Charge transfer with three strictly correlated electrons on 11 sites of a square lattice

A finite lattice model has three electrons, at most one per site. The sites are A (1,0), B (0,1), C (1,1), D (0,2), E (5,0), F (6,0), G (3,1), H (4,1), J (5,1), K (6,1), L (4,2):

    A       E F
  B C   G H J K
  D       L

The Coulomb pair energy 36/r is rounded to w = 36, 25, 18, 16, 13, 12, 11, 10, 9, 9, 7, 7, 7, 6, 6, 6 at squared distances r² = 1, 2, 4, 5, 8, 9, 10, 13, 16, 17, 25, 26, 29, 36, 37, 40. For 0 ≤ x ≤ 0.6 the mean occupations are ρ = A 0.6 − x, B 0.6 − x, C 1 − x, D 0.3, E 0.1, F x, G 0.2, H x, J x, K 0.1, L 0.1. A plan is a mixture of configurations (lists of occupied sites) with these means, and V(x) is the least mean repulsion of any plan.

The pair energies are
   B  C  D E  F  G  H  J  K  L
A 25 36 16 9  7 16 11  9  7 10
B    36 36 7  6 12  9  7  6  9
C       25 9  7 18 12  9  7 11
D          7  6 11  9  7  6  9
E            36 16 25 36 25 16
F               11 16 25 36 13
G                  36 18 12 25
H                     36 18 36
J                        36 25
K                           16

Lower bounds. For a potential u on the sites, let c be the least of repulsion minus summed u over the 165 configurations. Averaging over a plan gives V(x) ≥ c + Σ u_i ρ_i(x), a line of slope u_F + u_H + u_J − u_A − u_B − u_C. Each u below is optimal at the stated x, and a configuration that attains c is in brackets.
1. At x = 0, u = (48, 47, 61, 27, 3, 0, 17, 8, 3, 0, 7) has c = 97 − 156 = −59 (ABC) and Σuρ = 130.5 − 145x, so V ≥ 71.5 − 145x.
2. At x = 0.6, u = (3, 0, 4, 0, 32, 22, 17, 37, 43, 24, 26) has c = 34 − 62 = −28 (AFH) and Σuρ = 17.4 + 95x, so V ≥ −10.6 + 95x.
3. Lines 1 and 2 cross at x ≈ 0.34, where u = (17, 19, 26, 10, 5, 0, 10, 9, 5, 1, 5) has c = 41 − 41 = 0 (ABE) and Σuρ = 53.7 − 48x, so V ≥ 53.7 − 48x.
4. Lines 1 and 3 cross at x ≈ 0.18, where u = (30, 29, 42, 18, 3, 0, 16, 8, 3, 0, 7) has c = 53 − 75 = −22 (ABG) and Σuρ = 87 − 90x, so V ≥ 65 − 90x.
5. Lines 2 and 3 cross at x ≈ 0.45, where u = (0, 5, 9, 4, 9, 4, 4, 7, 13, 6, 3) has c = 32 − 17 = 15 (ADJ) and Σuρ = 15.8 + 10x, so V ≥ 30.8 + 10x.
6. Lines 1 and 4 cross at x ≈ 0.12, where u = (39, 38, 51, 27, 3, 0, 16, 8, 3, 0, 7) has c = 53 − 93 = −40 (ABG) and Σuρ = 109.5 − 117x, so V ≥ 69.5 − 117x.
7. Lines 3 and 4 cross at x ≈ 0.27, where u = (23, 21, 34, 10, 5, 0, 10, 9, 5, 1, 5) has c = 41 − 49 = −8 (ABE) and Σuρ = 66.5 − 64x, so V ≥ 58.5 − 64x.
8. Lines 3 and 5 cross at x ≈ 0.39, where u = (17, 19, 26, 10, 5, 0, 13, 12, 8, 1, 8) has c = 45 − 48 = −3 (ABH) and Σuρ = 54.6 − 42x, so V ≥ 51.6 − 42x.
9. Lines 2 and 5 cross at x ≈ 0.49, where u = (3, 0, 4, 0, 18, 8, 7, 21, 27, 10, 12) has c = 32 − 30 = 2 (ADJ) and Σuρ = 11.2 + 49x, so V ≥ 13.2 + 49x.
10. Lines 1 and 6 cross at x ≈ 0.07, where u = (40, 39, 53, 27, 3, 0, 17, 8, 3, 0, 7) has c = 53 − 96 = −43 (ABG) and Σuρ = 112.9 − 121x, so V ≥ 69.9 − 121x.
11. Lines 4 and 7 cross at x = 0.25, where u = (26, 25, 38, 14, 4, 0, 13, 9, 4, 1, 8) has c = 45 − 60 = −15 (ABH) and Σuρ = 76.7 − 76x, so V ≥ 61.7 − 76x.
12. Lines 5 and 9 cross at x ≈ 0.45, where u = (4, 1, 5, 0, 18, 8, 8, 21, 27, 10, 12) has c = 32 − 31 = 1 (ADJ) and Σuρ = 13.6 + 46x, so V ≥ 14.6 + 46x.
13. Lines 2 and 9 cross at x ≈ 0.52, where u = (3, 0, 4, 0, 28, 18, 17, 33, 39, 20, 22) has c = 34 − 54 = −20 (AFH) and Σuρ = 16.2 + 83x, so V ≥ −3.8 + 83x.
14. Lines 4 and 11 cross at x ≈ 0.24, where u = (26, 25, 38, 14, 3, 0, 12, 8, 3, 0, 7) has c = 45 − 59 = −14 (ABH) and Σuρ = 76.2 − 78x, so V ≥ 62.2 − 78x.

Upper bounds. At both ends, and wherever the highest line changes, a plan attains it:
x = 0: 0.3 ACD + 0.2 ABC + 0.2 BCG + 0.1 ACL + 0.1 BCE + 0.1 BCK costs 0.3·77 + 0.2·97 + 0.2·66 + 0.1·57 + 0.1·52 + 0.1·49 = 71.5.
Lines 1 and 10, x = 1.6/24 = 1/15: 0.3 ACD + 2/15 BCG + 0.1 ACL + 0.1 BCE + 0.1 BCK + 1/15 ABG + 1/15 ACF + 1/15 BCH + 1/15 BCJ costs 0.3·77 + (2/15)·66 + 0.1·57 + 0.1·52 + 0.1·49 + (1/15)·53 + (1/15)·50 + (1/15)·57 + (1/15)·52 = 371/6.
Lines 10 and 6, x = 0.4/4 = 0.1: 0.2 ACD + 0.1 ABG + 0.1 ACF + 0.1 ACL + 0.1 BCE + 0.1 BCH + 0.1 BCJ + 0.1 BCK + 0.1 CDG costs 0.2·77 + 0.1·53 + 0.1·50 + 0.1·57 + 0.1·52 + 0.1·57 + 0.1·52 + 0.1·49 + 0.1·54 = 57.8.
Lines 6 and 4, x = 4.5/27 = 1/6: 0.2 CDG + 1/6 ABH + 1/6 ACF + 1/6 BCJ + 0.1 ACL + 0.1 BCK + 0.1 CDE costs 0.2·54 + (1/6)·45 + (1/6)·50 + (1/6)·52 + 0.1·57 + 0.1·49 + 0.1·41 = 50.
Lines 4 and 14, x = 2.8/12 = 7/30: 7/30 ABH + 0.2 CDJ + 0.2 CFG + 0.1 ACL + 0.1 BCK + 0.1 CDE + 1/30 ACF + 1/30 BCJ costs (7/30)·45 + 0.2·41 + 0.2·36 + 0.1·57 + 0.1·49 + 0.1·41 + (1/30)·50 + (1/30)·52 = 44.
Lines 14 and 11, x = 0.5/2 = 0.25: 0.25 ABH + 0.2 CDJ + 0.2 CFG + 0.1 CDE + 0.05 ACK + 0.05 ACL + 0.05 BCJ + 0.05 BCK + 0.05 CFL costs 0.25·45 + 0.2·41 + 0.2·36 + 0.1·41 + 0.05·50 + 0.05·57 + 0.05·52 + 0.05·49 + 0.05·31 = 42.7.
Lines 11 and 7, x = 3.2/12 = 4/15: 4/15 ABH + 0.2 CDJ + 1/6 CFG + 0.1 CDE + 0.1 CFL + 1/15 ACK + 1/15 BCJ + 1/30 CGK costs (4/15)·45 + 0.2·41 + (1/6)·36 + 0.1·41 + 0.1·31 + (1/15)·50 + (1/15)·52 + (1/30)·37 = 1243/30.
Lines 7 and 3, x = 4.8/16 = 0.3: 0.2 ABH + 0.2 CDJ + 0.1 ABJ + 0.1 CDE + 0.1 CFG + 0.1 CFH + 0.1 CFL + 0.1 CGK costs 0.2·45 + 0.2·41 + 0.1·41 + 0.1·41 + 0.1·36 + 0.1·35 + 0.1·31 + 0.1·37 = 39.3.
Lines 3 and 8, x = 2.1/6 = 0.35: 0.25 CFH + 0.2 CDJ + 0.1 ABH + 0.1 ADJ + 0.1 BGK + 0.1 CEL + 0.1 CFG + 0.05 ABJ costs 0.25·35 + 0.2·41 + 0.1·45 + 0.1·32 + 0.1·30 + 0.1·36 + 0.1·36 + 0.05·41 = 36.9.
Lines 8 and 5, x = 20.8/52 = 0.4: 0.4 CFH + 0.2 ADJ + 0.1 BGJ + 0.1 BGK + 0.1 CDJ + 0.1 CEL costs 0.4·35 + 0.2·32 + 0.1·37 + 0.1·30 + 0.1·41 + 0.1·36 = 34.8.
Lines 5 and 12, x = 16.2/36 = 0.45: 0.35 CFH + 0.15 ADJ + 0.15 DGJ + 0.1 BEL + 0.1 CFJ + 0.1 CHK + 0.05 BGJ costs 0.35·35 + 0.15·32 + 0.15·36 + 0.1·32 + 0.1·41 + 0.1·37 + 0.05·37 = 35.3.
Lines 12 and 9, x = 1.4/3 = 7/15: 4/15 CFH + 0.2 DGJ + 2/15 CFJ + 0.1 ADJ + 0.1 CHK + 1/15 BFH + 1/30 AEL + 1/30 BEH + 1/30 BEL + 1/30 CJL costs (4/15)·35 + 0.2·36 + (2/15)·41 + 0.1·32 + 0.1·37 + (1/15)·31 + (1/30)·35 + (1/30)·41 + (1/30)·32 + (1/30)·45 = 541/15.
Lines 9 and 13, x = 17/34 = 0.5: 0.2 CFH + 0.2 CFJ + 0.2 DGJ + 0.1 AFH + 0.1 BEH + 0.1 CJL + 0.1 DHK costs 0.2·35 + 0.2·41 + 0.2·36 + 0.1·34 + 0.1·41 + 0.1·45 + 0.1·33 = 37.7.
Lines 13 and 2, x = 6.8/12 = 17/30: 0.2 CFH + 0.2 FGJ + 2/15 CFJ + 2/15 DHJ + 0.1 CJL + 0.1 DHK + 1/15 DEH + 1/30 AFH + 1/30 BEH costs 0.2·35 + 0.2·54 + (2/15)·41 + (2/15)·52 + 0.1·45 + 0.1·33 + (1/15)·41 + (1/30)·34 + (1/30)·41 = 1297/30.
x = 0.6: 0.2 CFH + 0.2 DHJ + 0.2 FGJ + 0.1 CFJ + 0.1 CHK + 0.1 DEH + 0.1 FJL costs 0.2·35 + 0.2·52 + 0.2·54 + 0.1·41 + 0.1·37 + 0.1·41 + 0.1·63 = 46.4.
Mixing neighbouring plans attains it in between, so V is exact throughout. Its greatest sag below its end-to-end chord is 19.97, and relative to that the largest gap was 77% with 2 lines, 18% with 3, 16% with 4, 7.0% with 5 to 8, 3.0% with 9 to 12 and 0.14% with 13.

At a kink two potentials are optimal, so their difference stops a combination of counts n from fluctuating:
x | slope | in every optimal plan
1/15 | −145 → −121 | n(ABC) = 2
0.1 | −121 → −117 | 2n(C) + n(ABG) = 3
1/6 | −117 → −90 | n(ABCD) = 2
7/30 | −90 → −78 | n(ABCDG) = 2
0.25 | −78 → −76 | n(ABCDF) = 2
4/15 | −76 → −64 | 5n(EJ) + 4n(FHK) + n(AGL) = 5, and also n(EFHJK) = 1
0.3 | −64 → −48 | 4n(C) + 3n(A) + n(B) = 4, and also n(AC) = 1
0.35 | −48 → −42 | n(GHJL) = 1
0.4 | −42 → 10 | 22n(JK) + 21n(EF) + 12n(HL) + 11n(D) + 8n(G) + 3n(B) = 33, and also n(ABC) = 1
0.45 | 10 → 46 | 10n(HJ) + 5n(EL) − 8n(BCD) = 2, and also n(BCD) = 1
7/15 | 46 → 49 | n(ABCG) = 1
0.5 | 49 → 83 | n(HJ) − 5n(ABCD) = −4
17/30 | 83 → 95 | n(ABCDG) = 1
For any bias b between −42 and 10, V(x) − bx is least at x = 0.4.